Lower bounds from smaller clusters, for charges (−1, −2, +2, +2, −1) of masses (5, 5, 1, 1, 1) in a plane

Five point charges move in a continuous plane, with H = Σ pᵢ²/2mᵢ + Σᵢ<ⱼ qᵢqⱼ/rᵢⱼ and ħ = 1. Particles 1 to 5 have charges −1, −2, +2, +2, −1 and masses 5, 5, 1, 1, 1. E is the bottom of the spectrum, at zero total momentum, with identical particles symmetric in space. Labels such as 13 name groups of particles. Bound E by splitting H.

Bounds are rounded outwards (lower ones down, upper ones up). Gaps, and percentages of them, come from the printed numbers.

If H is split into pieces, E is at least the sum of their ground energies. An attraction −g/r with kinetic energy νk²/2, where the momentum k is conjugate to the separation, has the ground energy −2g²/ν. An isolated pair has ν = 1/mᵢ + 1/mⱼ:
attracting pairs | g | ν | energy alone
13, 14 | 2 | 1.2 | −20/3
23, 24 | 4 | 1.2 | −80/3
35, 45 | 2 | 2 | −4

Drop the repulsions (12, 15, 25, 34) and divide each particle's kinetic energy equally among its attractions. Rounded down, the pairs get ν₁₃ = ν₁₄ = ν₂₃ = ν₂₄ = 13/30; ν₃₅ = ν₄₅ = 5/6, so E ≥ −2[2 × 4/(13/30) + 2 × 16/(13/30) + 2 × 4/(5/6)] ≥ −203.82. Better, particle 1 gives 0.5 to 13 and 0.5 to 14; 2 gives 0.5 to 23 and 0.5 to 24; 3 gives 0.3 to 13 and 0.7 to 23; 4 gives 0.3 to 14 and 0.7 to 24; 5 gives 0.5 to 35 and 0.5 to 45. Then ν₁₃ = ν₁₄ = 0.4; ν₂₃ = ν₂₄ = 0.8; ν₃₅ = ν₄₅ = 0.5, and E ≥ −2[2 × 4/0.4 + 2 × 16/0.8 + 2 × 4/0.5] = −152.00.

At zero total momentum p₁ can be eliminated, and any combination Σcₙpₙ with cⱼ − cᵢ = 1 (and c₁ = 0) is conjugate to the separation of i and j. A semidefinite program picks
k₁₃ = 0.466p₂ + p₃ + 0.362p₄ + 0.434p₅, ν₁₃ = 0.559
k₁₄ = 0.466p₂ + 0.362p₃ + p₄ + 0.434p₅, ν₁₄ = 0.559
k₂₃ = −0.284p₂ + 0.716p₃ − 0.139p₄ + 0.01p₅, ν₂₃ = 0.966
k₂₄ = −0.284p₂ − 0.139p₃ + 0.716p₄ + 0.01p₅, ν₂₄ = 0.966
k₃₅ = −0.017p₂ − 0.241p₃ + 0.031p₄ + 0.759p₅, ν₃₅ = 0.856
k₄₅ = −0.017p₂ + 0.031p₃ − 0.241p₄ + 0.759p₅, ν₄₅ = 0.856
To three decimals, Σνk² is 0.399p₂² + 1.197p₃² + 1.197p₄² + 1.197p₅² + 0.399p₂·p₃ + 0.399p₂·p₄ + 0.397p₂·p₅ + 0.399p₃·p₄ + 0.399p₃·p₅ + 0.399p₄·p₅, and twice the kinetic energy is 0.4p₂² + 1.2p₃² + 1.2p₄² + 1.2p₅² + 0.4p₂·p₃ + 0.4p₂·p₄ + 0.4p₂·p₅ + 0.4p₃·p₄ + 0.4p₃·p₅ + 0.4p₄·p₅. Unrounded, the latter minus the former is positive semidefinite. So E ≥ −2[2 × 4/0.559 + 2 × 16/0.966 + 2 × 4/0.856] ≥ −113.57.

A triple can also keep part of a repulsion. Each takes a positive part of the kinetic form, which fixes its three ν (rounded here, with their shares of the isolated values; the rest of each is spent in triples that lack that pair). Its energy is at least inf (hφ)/φ for its Hamiltonian h and any φ > 0 (Barta). Here log φ is a polynomial of 255 terms in compactified distances, and Bernstein expansions verify the infimum. With optimized shares:
134: potential −0.58/r₁₃ − 0.58/r₁₄ + 0.8/r₃₄, with ν₁₃ = 0.2046 (17%), ν₁₄ = 0.2046 (17%), ν₃₄ = 0.0224 (1.1%). Its pair 13 alone would have −3.288, and the triple is above −3.353.
234: potential −2.6/r₂₃ − 2.6/r₂₄ + 3.2/r₃₄, with ν₂₃ = 0.6552 (55%), ν₂₄ = 0.6552 (55%), ν₃₄ = 0.6816 (34%). Its pair 23 alone would have −20.63, and the triple is above −21.002.
123 (and likewise 124): potential −1.12/r₁₃ − 0.84/r₂₃ + 1/r₁₂, with ν₁₃ = 0.4635 (39%), ν₂₃ = 0.2977 (25%), ν₁₂ = 0.0389 (9.7%). Its pair 13 alone would have −5.413, and the triple is above −7.266, by a smaller φ of 71 terms.
135 (and likewise 145): potential −0.3/r₁₃ − 0.62/r₃₅ + 0.5/r₁₅, with ν₁₃ = 0.1103 (9.2%), ν₃₅ = 0.3717 (19%), ν₁₅ = 0.1126 (9.4%). Its pair 35 alone would have −2.068, and the triple is above −2.102.
235 (and likewise 245): potential −0.56/r₂₃ − 1.38/r₃₅ + 1/r₂₅, with ν₂₃ = 0.1819 (15%), ν₃₅ = 0.8162 (41%), ν₂₅ = 0.2813 (23%). Its pair 35 alone would have −4.667, and the triple is above −4.755.
No attraction goes to 345. So E ≥ −3.353 − 21.002 − 2 × 7.266 − 2 × 2.102 − 2 × 4.755 ≥ −52.61.

From above, 300 correlated Gaussians give E ≤ −40.21, in ball arithmetic. Relative to that energy:
pieces | E ≥ | gap | seconds
pairs, equal shares | −203.82 | 407% | –
pairs, tuned shares | −152.00 | 278% | –
pairs, mixed momenta | −113.57 | 182% | 0.04
triples | −52.61 | 31% | 280
Thus −52.61 ≤ E ≤ −40.21, from the row for triples. Triples close 83% of the gap that pairs leave.

The rest is uncertified. The triples' own trial energies add up to −50.22, so up to about 19% of their gap comes from bounding them, and the rest from the splitting. With the repulsions dropped, the best triples would give about −107. In the Gaussian state the repulsion is 10.1 (12), 2.59 (15), 5.56 (25) and 18.9 (34), or 51% of the pairs' gap of 73.36. Each triple's mean in that state exceeds its bound. The last column is the loss, relative to |E|, of the best splitting without that triple and its copies.
triple | mean | excess, over all copies | loss without it
134 | −1.415 | 1.938 | 2.2%
234 | −18.644 | 2.358 | 31%
123 (×2) | −5.039 | 4.454 | 31%
135 (×2) | −1.235 | 1.734 | 6.3%
235 (×2) | −3.802 | 1.906 | 16%

The relaxations' optimal ⟨1/r⟩, beside the Gaussian state's:
pairs | coupling | pairs' optimum | triples' optimum | Gaussians
12 | +2 | dropped | 4.0 | 5.05
13, 14 | −2 | 14.3 | 7.7 | 6.17
15 | +1 | dropped | 2.2 | 2.59
23, 24 | −4 | 16.6 | 9.7 | 10.1
25 | +2 | dropped | 2.6 | 2.78
34 | +4 | dropped | 2.8 | 4.73
35, 45 | −2 | 9.35 | 4.7 | 3.10